A trapped atom with Weyl spin–orbit coupling

A spin-½ particle in three continuum dimensions has H = ½p² + ½r² + σ·p + ½σ·L, with Pauli matrices σ and ħ = m = 1. Enclose E, the third level of total angular momentum J = 1/2.

Bounds, including intermediate ones, are rounded outwards (lower ones down, upper ones up). Relative gaps come from the printed numbers.

The oscillator states (n, ℓ) in this sector have ℓ = 0 or 1, and energy 2n + ℓ + 3/2. On them σ·L = 0 and −2. The term in σ·p joins (n, 0) to (n, 1), with the squared element (n + 3/2), and (n, 1) to (n + 1, 0), with (n + 1). The sector is a chain with energies aᵢ and bonds bᵢ from i to i + 1:
i | n, ℓ | aᵢ | bᵢ²
0 | 0, 0 | 1.5 | 1.5
1 | 0, 1 | 1.5 | 1
2 | 1, 0 | 3.5 | 2.5
3 | 1, 1 | 3.5 | 2
4 | 2, 0 | 5.5 | 3.5
5 | 2, 1 | 5.5 | 3
6 | 3, 0 | 7.5 | 4.5
7 | 3, 1 | 7.5 | 4
8 | 4, 0 | 9.5 | 5.5
9 | 4, 1 | 9.5 | 5
10 | 5, 0 | 11.5 | 6.5
11 | 5, 1 | 11.5 | 6
12 | 6, 0 | 13.5 | 7.5
13 | 6, 1 | 13.5 | 7

Cutting the chain gives upper bounds. For lower bounds, Cauchy–Schwarz trades each bond b of the tail for shifts −w and −b²/w of its two sites. If the tail then stays above ε, there are at most as many levels below ε as negative pivots dᵢ = aᵢ − ε − bᵢ²/dᵢ₊₁.

Keep 6 sites, with w alternating between 0.82 and 1.2 from b₅ on. Site 6 becomes 7.5 − 1.2 − 3/0.82 ≥ 2.641, and site 7 becomes 7.5 − 0.82 − 4.5/1.2 ≥ 2.930. Every two sites these rise by 0.78 and 1.2. At ε = 2.609:
  d₅ = 2.891 − 0.82 ≈ 2.071
  d₄ = 2.891 − 3.5/2.071 ≈ 1.200995
  d₃ = 0.891 − 2/1.200995 ≈ −0.77429
  d₂ = 0.891 + 2.5/0.77429 ≈ 4.1198
  d₁ = −1.109 − 1/4.1198 ≈ −1.35173
  d₀ = −1.109 + 1.5/1.35173 ≈ 0.00069
With two negative pivots, E ≥ 2.609. The plain cut at ε = 2.657 has
  d₅ = 2.843
  d₄ = 2.843 − 3.5/2.843 ≈ 1.611906
  d₃ = 0.843 − 2/1.611906 ≈ −0.39777
  d₂ = 0.843 + 2.5/0.39777 ≈ 7.128
  d₁ = −1.157 − 1/7.128 ≈ −1.29729
  d₀ = −1.157 + 1.5/1.29729 ≈ −0.00074
With three negative pivots, E ≤ 2.657.

Keep 12 sites, with w alternating between 0.6 and 0.73 from b₁₁ on. Site 12 becomes 13.5 − 0.73 − 6/0.6 ≥ 2.77000000, and site 13 becomes 13.5 − 0.6 − 7.5/0.73 ≥ 2.62602739. Every two sites these rise by 0.33 and 0.63. At ε = 2.61230412:
  d₁₁ = 8.88769588 − 0.6 ≈ 8.28769588
  d₁₀ = 8.88769588 − 6.5/8.28769588 ≈ 8.103400692
  d₉ = 6.88769588 − 5/8.103400692 ≈ 6.2706709802
  d₈ = 6.88769588 − 5.5/6.2706709802 ≈ 6.01059675977
  d₇ = 4.88769588 − 4/6.01059675977 ≈ 4.22220455528
  d₆ = 4.88769588 − 4.5/4.22220455528 ≈ 3.82190194674
  d₅ = 2.88769588 − 3/3.82190194674 ≈ 2.10274638579
  d₄ = 2.88769588 − 3.5/2.10274638579 ≈ 1.22320603774
  d₃ = 0.88769588 − 2/1.22320603774 ≈ −0.74735164126
  d₂ = 0.88769588 + 2.5/0.74735164126 ≈ 4.2328414072
  d₁ = −1.11230412 − 1/4.2328414072 ≈ −1.34855204516
  d₀ = −1.11230412 + 1.5/1.34855204516 ≈ 0.0000000031
With two negative pivots, E ≥ 2.61230412. The plain cut at ε = 2.61230439 has
  d₁₁ = 8.88769561
  d₁₀ = 8.88769561 − 6.5/8.8876956 ≈ 8.15634743
  d₉ = 6.88769561 − 5/8.15634743 ≈ 6.274676113
  d₈ = 6.88769561 − 5.5/6.274676113 ≈ 6.011156343
  d₇ = 4.88769561 − 4/6.011156343 ≈ 4.2222662364
  d₆ = 4.88769561 − 4.5/4.2222662364 ≈ 3.82191724643
  d₅ = 2.88769561 − 3/3.82191724643 ≈ 2.10274925806
  d₄ = 2.88769561 − 3.5/2.10274925806 ≈ 1.223208041364
  d₃ = 0.88769561 − 2/1.223208041364 ≈ −0.74734923304
  d₂ = 0.88769561 + 2.5/0.74734923304 ≈ 4.232851916
  d₁ = −1.11230439 − 1/4.232851916 ≈ −1.3485517286
  d₀ = −1.11230439 + 1.5/1.3485517286 ≈ −0.0000000058
With three negative pivots, E ≤ 2.61230439.

In exact arithmetic, with gaps relative to the oscillator energy 1:
sites | first w | lower | upper | relative gap | seconds
3 | 2.2 | 1.2 | 4.1 | 2.9 | 0.03
4 | 1.4 | 2.17 | 2.89 | 0.72 | 0.03
5 | 1.9 | 2.58 | 2.74 | 0.16 | 0.03
6 | 0.82 | 2.609 | 2.657 | 0.048 | 0.04
8 | 0.67 | 2.6122 | 2.6147 | 0.0025 | 0.03
10 | 0.62 | 2.612303 | 2.612341 | 3.8e-5 | 0.03
12 | 0.6 | 2.61230412 | 2.61230439 | 2.7e-7 | 0.04
15 | 0.72 | 2.61230412570 | 2.61230412578 | 8.0e-11 | 0.04

The eigenstate's weights on sites 0 to 11 are about 0.3805, 0.3139, 0.0175, 0.0784, 0.1048, 0.0830, 0.0170, 0.0043, 4.8e-4, 6.7e-5, 5.1e-6 and 4.8e-7 (uncertified).

The lowest level at four values of J:
J | without σ·p | lower | upper
1/2 | 1.5 | 0.06804 | 0.06805
3/2 | 2 | 0.63197 | 0.63198
5/2 | 2.5 | 1.18276 | 1.18277
7/2 | 3 | 1.72262 | 1.72263
Of these, J = 1/2 is the lowest.